Local energies for atoms coupled to cavities on a strip of three triangles

The bonds ⟨ij⟩ are 1–2, 1–3, 2–3, 2–4, 3–4, 3–5, 4–5. N bosonic excitations hop by −Σ t(bᵢ†bⱼ + bⱼ†bᵢ). On sites 1 and 5 a two-level atom holds at most one, at energy δ, and elsewhere a cavity holds any number, at energy 0. Enclose the lowest eigenvalue E₀ for
  (a) N = 3; t = 1; δ = −1
  (b) N = 3; t = 1 on 1–2, 4–5 and 2 elsewhere; δ = 2

Bounds are rounded outwards (lower ones down, upper ones up). Percentages come from the rounded numbers as printed.

(a) Use the symmetric wavefunction ψ of the N positions, labelled by the sites' occupations. A hop from a site with n bosons then carries a factor n. No off-diagonal element is positive, so by Perron–Frobenius some ground state is nonnegative and has every symmetry. Up to the site permutation (1 5)(2 4), the amplitudes (with their weights) are ψ₁ on 12000 (6), ψ₂ on 11100 (12), ψ₃ on 11010 (12), ψ₄ on 11001 (12), ψ₅ on 10200 (6), ψ₆ on 10110 (12), ψ₇ on 10101 (6), ψ₈ on 10020 (6), ψ₉ on 03000 (2), ψ₁₀ on 02100 (6), ψ₁₁ on 02010 (6), ψ₁₂ on 01200 (6), ψ₁₃ on 01110 (6), ψ₁₄ on 00300 (1). The weight w counts the configurations that share an amplitude, times N!/Π nᵢ!. H is symmetric for the squared norm Σ wψ², and ⟨H⟩ = Σ wψ(Hψ)/Σ wψ². On the amplitudes, H acts as
  (Hψ)₁ = −ψ₁ − 2ψ₂ − 2ψ₃ − ψ₉ − ψ₁₀
  (Hψ)₂ = −ψ₁ − ψ₂ − ψ₃ − ψ₄ − ψ₅ − ψ₆ − ψ₁₀ − ψ₁₂
  (Hψ)₃ = −ψ₁ − ψ₂ − ψ₃ − ψ₄ − ψ₆ − ψ₈ − ψ₁₁ − ψ₁₃
  (Hψ)₄ = −ψ₂ − ψ₃ − 3ψ₄ − ψ₆ − ψ₇ − ψ₈
  (Hψ)₅ = −2ψ₂ − ψ₅ − 2ψ₆ − 2ψ₇ − ψ₁₂ − ψ₁₄
  (Hψ)₆ = −ψ₂ − ψ₃ − ψ₄ − ψ₅ − ψ₆ − ψ₇ − ψ₈ − ψ₁₂ − ψ₁₃
  (Hψ)₇ = −2ψ₄ − 2ψ₅ − 2ψ₆ − 2ψ₇
  (Hψ)₈ = −2ψ₃ − 2ψ₄ − 2ψ₆ − ψ₈ − ψ₁₀ − ψ₁₁
  (Hψ)₉ = −3ψ₁ − 3ψ₁₀ − 3ψ₁₁
  (Hψ)₁₀ = −ψ₁ − 2ψ₂ − ψ₈ − ψ₉ − ψ₁₁ − 2ψ₁₂ − 2ψ₁₃
  (Hψ)₁₁ = −2ψ₃ − ψ₈ − ψ₉ − ψ₁₀ − 2ψ₁₁ − 2ψ₁₃
  (Hψ)₁₂ = −2ψ₂ − ψ₅ − 2ψ₆ − 2ψ₁₀ − ψ₁₂ − 2ψ₁₃ − ψ₁₄
  (Hψ)₁₃ = −2ψ₃ − 2ψ₆ − 2ψ₁₀ − 2ψ₁₁ − 2ψ₁₂
  (Hψ)₁₄ = −6ψ₅ − 6ψ₁₂
The row sums are −7, −8, −8, −8, −9, −9, −8, −9, −9, −10, −9, −11, −10, −12, so E₀ ≥ −12 (Gershgorin).

For any positive ψ, the lowest level is a weighted average of the entry-by-entry ratios Hψ/ψ, as the overlap of ψ with that nonnegative ground state shows. So the least ratio is a lower bound (Barta), while ⟨H⟩ is an upper bound. ψ = (2, 2, 2, 2, 2, 2, 2, 2, 3, 3, 3, 3, 3, 3) gives Hψ = (−16, −18, −18, −16, −20, −20, −16, −20, −24, −26, −24, −28, −26, −30), with ratios of about −8, −9, −9, −8, −10, −10, −8, −10, −8, −8.67, −8, −9.33, −8.67, −10. The least gives E₀ ≥ −10, and ⟨H⟩ = (−192 − 432 − 432 − 384 − 240 − 480 − 192 − 240 − 144 − 468 − 432 − 504 − 468 − 90)/(24 + 48 + 48 + 48 + 24 + 48 + 24 + 24 + 18 + 54 + 54 + 54 + 54 + 9) = −522/59 ≤ −8.8474.

ψ = (9, 11, 10, 9, 13, 12, 10, 12, 13, 15, 13, 17, 15, 20) gives Hψ = (−79, −96, −91, −82, −116, −109, −88, −102, −111, −133, −116, −156, −134, −180), with ratios of about −8.78, −8.73, −9.1, −9.11, −8.92, −9.08, −8.8, −8.5, −8.54, −8.87, −8.92, −9.18, −8.93, −9. The least gives E₀ ≥ −156/17 ≥ −9.1765, and ⟨H⟩ = (−4266 − 12672 − 10920 − 8856 − 9048 − 15696 − 5280 − 7344 − 2886 − 11970 − 9048 − 15912 − 12060 − 3600)/(486 + 1452 + 1200 + 972 + 1014 + 1728 + 600 + 864 + 338 + 1350 + 1014 + 1734 + 1350 + 400) ≤ −8.9338.

Hence −9.1765 ≤ E₀ ≤ −8.9338, a gap of 3.5% of the trial energy's depth below the best unsymmetrized configuration (at −2). Numerically (uncertified) E₀ ≈ −8.9382, so the lower bound has 98% of the slack.

(b) Now
  (Hψ)₁ = 2ψ₁ − 4ψ₂ − 4ψ₃ − ψ₉ − 2ψ₁₀
  (Hψ)₂ = −2ψ₁ + 2ψ₂ − 2ψ₃ − 2ψ₄ − 2ψ₅ − 2ψ₆ − ψ₁₀ − 2ψ₁₂
  (Hψ)₃ = −2ψ₁ − 2ψ₂ + 2ψ₃ − ψ₄ − 2ψ₆ − 2ψ₈ − ψ₁₁ − 2ψ₁₃
  (Hψ)₄ = −2ψ₂ − ψ₃ + 2ψ₄ − 2ψ₆ − 2ψ₇ − ψ₈
  (Hψ)₅ = −4ψ₂ + 2ψ₅ − 4ψ₆ − 4ψ₇ − ψ₁₂ − 2ψ₁₄
  (Hψ)₆ = −2ψ₂ − 2ψ₃ − 2ψ₄ − 2ψ₅ + 2ψ₆ − ψ₇ − 2ψ₈ − 2ψ₁₂ − ψ₁₃
  (Hψ)₇ = −4ψ₄ − 4ψ₅ − 2ψ₆ + 4ψ₇
  (Hψ)₈ = −4ψ₃ − 2ψ₄ − 4ψ₆ + 2ψ₈ − 2ψ₁₀ − ψ₁₁
  (Hψ)₉ = −3ψ₁ − 6ψ₁₀ − 6ψ₁₁
  (Hψ)₁₀ = −2ψ₁ − 2ψ₂ − 2ψ₈ − 2ψ₉ − 2ψ₁₁ − 4ψ₁₂ − 4ψ₁₃
  (Hψ)₁₁ = −2ψ₃ − ψ₈ − 2ψ₉ − 2ψ₁₀ − 4ψ₁₁ − 4ψ₁₃
  (Hψ)₁₂ = −4ψ₂ − ψ₅ − 4ψ₆ − 4ψ₁₀ − 2ψ₁₂ − 4ψ₁₃ − 2ψ₁₄
  (Hψ)₁₃ = −4ψ₃ − 2ψ₆ − 4ψ₁₀ − 4ψ₁₁ − 4ψ₁₂
  (Hψ)₁₄ = −12ψ₅ − 12ψ₁₂
The row sums are −9, −11, −10, −6, −13, −12, −6, −11, −15, −18, −15, −21, −18, −24, so E₀ ≥ −24.

ψ = (2, 2, 2, 1, 3, 2, 1, 2, 3, 4, 3, 5, 4, 6) gives Hψ = (−23, −30, −24, −12, −31, −31, −16, −25, −48, −60, −48, −73, −60, −96), with ratios of about −11.5, −15, −12, −12, −10.33, −15.5, −16, −12.5, −16, −15, −16, −14.6, −15, −16. The least gives E₀ ≥ −16, and ⟨H⟩ = (−276 − 720 − 576 − 144 − 558 − 744 − 96 − 300 − 288 − 1440 − 864 − 2190 − 1440 − 576)/(24 + 48 + 48 + 12 + 54 + 48 + 6 + 24 + 18 + 96 + 54 + 150 + 96 + 36) = −1702/119 ≤ −14.3025.

ψ = (4, 5, 4, 2, 6, 5, 3, 4, 8, 10, 8, 12, 10, 15) gives Hψ = (−56, −66, −58, −30, −82, −69, −30, −60, −120, −146, −120, −180, −146, −216), with ratios of about −14, −13.2, −14.5, −15, −13.67, −13.8, −10, −15, −15, −14.6, −15, −15, −14.6, −14.4. The least gives E₀ ≥ −15, and ⟨H⟩ = (−1344 − 3960 − 2784 − 720 − 2952 − 4140 − 540 − 1440 − 1920 − 8760 − 5760 − 12960 − 8760 − 3240)/(96 + 300 + 192 + 48 + 216 + 300 + 54 + 96 + 128 + 600 + 384 + 864 + 600 + 225) ≤ −14.4479.

Hence −15 ≤ E₀ ≤ −14.4479, a gap of 3.8% of the trial energy's depth below the best unsymmetrized configuration (at 0). Numerically E₀ ≈ −14.4970, so the lower bound has 91% of the slack.